Eight neutrons in the 0j15/2 shell with a Gaussian force: bounds on the lowest I = 17 level

Eight neutrons occupy one j = 15/2 orbit, a finite basis of 16 states. In MeV,
H = −2 n₀ − 1.48 n₂ − 0.81 n₄ − 0.36 n₆ − 0.07 n₈ + 0.16 n₁₀ + 0.43 n₁₂ + 0.94 n₁₄,
where n_J counts the pairs of angular momentum J = 0, 2, …, 14. The pair energies come, scaled and rounded, from an attraction ∝ exp(−r²/μ²) in even partial waves, and a repulsion half as strong in odd ones, with μ = 1.5 in units of the oscillator length. Bound E, the lowest of the 19 levels with total spin I = 17.

Bounds are rounded outwards (lower ones down, upper ones up), and the certificate's collected terms down. Gaps and percentages come from the printed numbers.

⟨H⟩ depends only on the mean n_J ≥ 0, so minimizing it under any conditions that every state obeys bounds E from below. There are 8·7/2 = 28 pairs, so E ≥ 28·(−2) = −56. Written as a sum over pairs, I² fixes X = 6 n₂ + 20 n₄ + 42 n₆ + 72 n₈ + 110 n₁₀ + 156 n₁₂ + 210 n₁₄ at I(I + 1) + 8·6·j(j + 1) = 306 + 3060 = 3366. These sum rules give −8.88, at n₀ = 419/35 and n₁₄ = 561/35.

The square of the rank-k multipole operator (k = 2, …, 15) can't be negative. Recoupled into pairs, it is G_k = 8 + 2 Σ R_k(J) n_J ≥ 0, with R_k(J) = −16{15/2 15/2 J; 15/2 15/2 k} (a 6j symbol). With v particles unpaired (the seniority), the quasi-spin Casimir gives n₀ = (8 − v)(10 − v)/32. The levels divide into 2 with v = 4, 9 with v = 6 and 8 with v = 8, so n₀ ≤ 3/4.

Of these 15 inequalities the minimum violates eight. Each step imposes the violated one that raises the bound most. Only the closest runners-up are named, and bounds come from the unrounded minima.
1. G₃ = 8 − (881790 n₀ + 642694 n₂ + 194470 n₄ − 236642 n₆ − 400722 n₈ − 164970 n₁₀ + 294294 n₁₂ + 248430 n₁₄)/440895 is −25.0 there. Imposing G₃ ≥ 0 gives E ≥ 0.65, at n₀ ≈ 5.18, n₈ ≈ 10.34 and n₁₄ ≈ 12.48. In its place, G₁₅ (which was −16) would give 0.03, n₀ ≤ 3/4 would give −3.84 and G₇ (which was −21) would give −4.27.
2. G₅ = 8 − (25194 n₀ + 9386 n₂ − 8758 n₄ − 7462 n₆ + 6738 n₈ + 4914 n₁₀ − 9438 n₁₂ + 11154 n₁₄)/12597 is −18.9 there. Imposing G₅ ≥ 0 gives E ≥ 1.85, at n₀ ≈ 3.17, n₁₀ ≈ 14.06, n₁₂ ≈ 8.17 and n₁₄ ≈ 2.59. In its place, n₀ ≤ 3/4 would give 1.82, G₁₅ (which was −2.5) would give 1.19 and G₁₁ (which was −4.4) would give 1.05.
3. Imposing n₀ ≤ 3/4 gives E ≥ 2.41, at n₀ = 3/4, n₂ ≈ 3.31, n₁₀ ≈ 13.32, n₁₂ ≈ 6.46 and n₁₄ ≈ 4.16. In its place, G₁₁ (which was −8.1) would give 2.27.
4. G₁₀ = 8 + (1560090 n₀ − 747270 n₂ + 527850 n₄ − 449190 n₆ + 474810 n₈ − 515014 n₁₀ − 244902 n₁₂ − 12054 n₁₄)/780045 is −4.56 there. Imposing G₁₀ ≥ 0 gives E ≥ 2.52, at n₀ = 3/4, n₂ ≈ 3.34, n₈ ≈ 2.98, n₁₀ ≈ 8.75, n₁₂ ≈ 7.21 and n₁₄ ≈ 4.98. In its place, G₂ (which was −1.9) would give 2.49.
Now all 15 hold. For a certificate, subtract the conditions with rounded multipliers, collect terms, and give all 28 pairs the lowest coefficient:
H ≥ H − 0.28008 G₃ − 0.059215 G₅ − 0.30105 (3/4 − n₀) − 0.023879 G₁₀ − 0.010565 (X − 3366)
≥ 32.4306 − 1.0682 n₀ − 1.0682 n₂ − 0.9551 n₄ − 0.9754 n₆ − 1.0682 n₈ − 1.0681 n₁₀ − 1.0681 n₁₂ − 1.0681 n₁₄
≥ 32.4306 − 28·1.0682 ≥ 2.52.
Leaving out one group at a time, the linear program falls to −3.26 without the odd-rank G_k, to 2.30 without seniority and to 2.41 without the even-rank G_k.

Trial states in this sector bound E from above. One of greatest G₂, with n_J ≈ 0.15, 1.77, 2.51, 3.05, 3.53, 3.79, 4.95, 8.26, gives E ≤ 4.21. The best I = 17 vector in 116 determinants (20 ms), with n_J ≈ 0.25, 2.09, 1.58, 2.39, 3.42, 5.16, 6.39, 6.72, gives E ≤ 3.92. The best vector's excess of 1.40 MeV over 2.52 comes from the certificate's terms (multiplier times value in the unrounded state), led by 0.28008·2.03 for G₃ (41%), 0.0928·2.39 for n₆ (16%), 0.059215·3.46 for G₅ (15%), 0.1131·1.58 for n₄ (13%) and 0.30105·0.500 for (3/4 − n₀) (11%).

For O of the form a†a†a† (T1) or a†a†a (T2), the three-body terms of O†O + OO† ≥ 0 cancel, which leaves 40 matrix conditions on the n_J, of size ≤ 8. Step 4 violates 24, above all T2 at rank 9/2. That one implies −37 n₀ − 77 n₂ + 106 n₄ + 105 n₆ − 38 n₈ − 18 n₁₀ + 66 n₁₂ − 45 n₁₄ ≥ 0, where step 4 has −304, and this cut alone gives 2.81. With all 40, a minimum (uncertified) has n_J ≈ 0.75, 2.17, 1.09, 1.47, 3.32, 6.11, 7.26, 5.84.
conditions | E ≥ | gap | time
sum rules | −8.88 | 435% | <1 ms
linear program | 2.52 | 48% | 2 ms
+ T1 | 2.91 | 34% | 20 ms
+ T2 | 3.23 | 23% | 60 ms
Gaps to the upper bound are shares of the 2.94 MeV spread of the pair energies. So 3.23 ≤ E ≤ 3.92 MeV, with the lower bound from the T2 row, whose own certificate isn't printed.

Nearby spins have these numbers of levels, two lower bounds and upper bound.
I | levels | linear program | + T1, T2 | E ≤
13 | 27 | 1.21 | 1.93 | 2.34
14 | 30 | 1.32 | 1.90 | 2.32
15 | 23 | 1.82 | 2.54 | 3.15
16 | 25 | 2.16 | 2.88 | 3.35
17 | 19 | 2.52 | 3.23 | 3.92
18 | 20 | 2.90 | 3.61 | 4.19
19 | 14 | 3.30 | 4.01 | 4.84
20 | 15 | 3.72 | 4.43 | 4.92
A further trial vector, of unrestricted spin, puts the ground state at or below −0.59. Run on all 32 possible spins, listed or not, the linear program leaves I = 0, 2 or 4 for it, the least bound among the rest being −0.58 at I = 3. Adding T1 and T2 proves that I = 0, the least bound among the rest being −0.49 at I = 6, where only the linear program was run.